Two electrons in a quartic double well, in one dimension

Two electrons (ħ = m = 1) move in the continuum on the whole line, in the potential v(x) = 0.25x⁴ − 2x² + 0.2x. They have the softened Coulomb repulsion w(r) = 1/√(r² + 0.0625). E is the lowest singlet, and E′ the lowest triplet.

Bounds, including those on v, orbital energies and Onsager's cost, are rounded outwards (lower ones down, upper ones up). Tabulated gaps come from the printed numbers.

Cutting the line at ±5 with Neumann conditions can only lower E, and v ≥ 105.250 outside. With one or two electrons out there, their repulsion dropped and the rest bounded as below, the energy is at least −3.029 + 105.250 = 102.221 or 2 × 105.250 = 210.500. So a lower bound for |x| < 5 holds on the whole line, up to 102.221.

Inside the cuts, orbitals 1 to 4 have energies of at least −3.029, −2.292, −0.666, −0.052. Dropping w gives E ≥ −2 × 3.029 = −6.058.

Onsager: w is positive definite, so the two electrons with countercharges 0.8 and 0.4 at −2 and 1.75 have energy ≥ 0, self-terms included. In place of their repulsion, v gains 0.8w(|x + 2|) + 0.4w(|x − 1.75|), at a cost of ½(2 + 0.8² + 0.4²)w(0) + 0.32w(3.75) ≤ 5.686. The new levels inside the cuts give E ≥ −2 × 1.094 − 5.686 = −7.874, worse than dropping w.

A preliminary trial state gives E ≤ −5.04. Bazley's inequality w ≥ P[P(w + c)⁻¹P]⁻¹P − c holds for any projection P and shift c > 0. If P keeps the orbital products with energy under the cutoff −5.04 + c, all others stay at or above −5.04, and a finite matrix gives the bound. For the orbitals (1,1) alone, ⟨w⟩ ≈ 2.216 would become 1/0.4821 − 0.3 ≈ 1.774 at c = 0.3. The cutoff −4.74 keeps (1,1) and (1,2), where 1/(w + 0.3) ≈ [[0.482, −0.013], [−0.013, 1.737]]. From unrounded entries and orbital energies, H becomes [[−4.2824, 0.0152], [0.0152, −5.0445]], which gives −5.045. The final trial state's main configurations in the first eight orbitals have these uncertified weights.
orbitals | energy | in that matrix's lowest state | in the final trial state
(1,2) | −3.029 − 2.292 = −5.321 | 0.9996 | 0.9990
(1,1) | −2 × 3.029 = −6.058 | 0.0004 | 0.0004
(2,3) | −2.292 − 0.666 = −2.958 | left out | 0.0002
(1,4) | −3.029 − 0.052 = −3.081 | left out | 0.0002
all others | – | under 0.0005 | 0.0002

Rayleigh–Ritz with walls at ±5 gives upper bounds, and gaps are relative to w's effect, 1.02.
c | cutoff | Neumann states | lower | upper | gap | time
0.3 | −4.74 | 2 | −5.0449 | −5.0395 | 0.53% | 20 ms
3 | −2.04 | 7 | −5.041178 | −5.041097 | 0.0079% | 20 ms
7 | 1.96 | 19 | −5.0411641 | −5.0411553 | 0.00086% | 20 ms
So −5.0411641 ≤ E ≤ −5.0411553. Even without w, the enclosures of the orbital energies would leave a gap of 6.7×10⁻⁶. The trial state has ⟨w⟩ ≈ 0.278 and largest natural occupations 1.018, 0.982, under 0.001, under 0.001.

The same method encloses the other state.
state | bound without w (inside the cuts) | main orbitals and weight | lower | upper | minus E
lowest triplet | −5.321 | (1,2), over 99% | −5.0410890 | −5.0410811 | [0.0000663, 0.0000830]

Other repulsions give:
w | E | E′ − E
0.1/√(r² + 0.0625) | [−5.83721, −5.83716] | [0.54496, 0.54503]
0.25/√(r² + 0.0625) | [−5.51349, −5.51332] | [0.26313, 0.26332]
0.5/√(r² + 0.0625) | [−5.18075, −5.18073] | [0.00041, 0.00045]
1.5/√(r² + 0.0625) | [−4.90256, −4.90255] | [0.00002, 0.00005]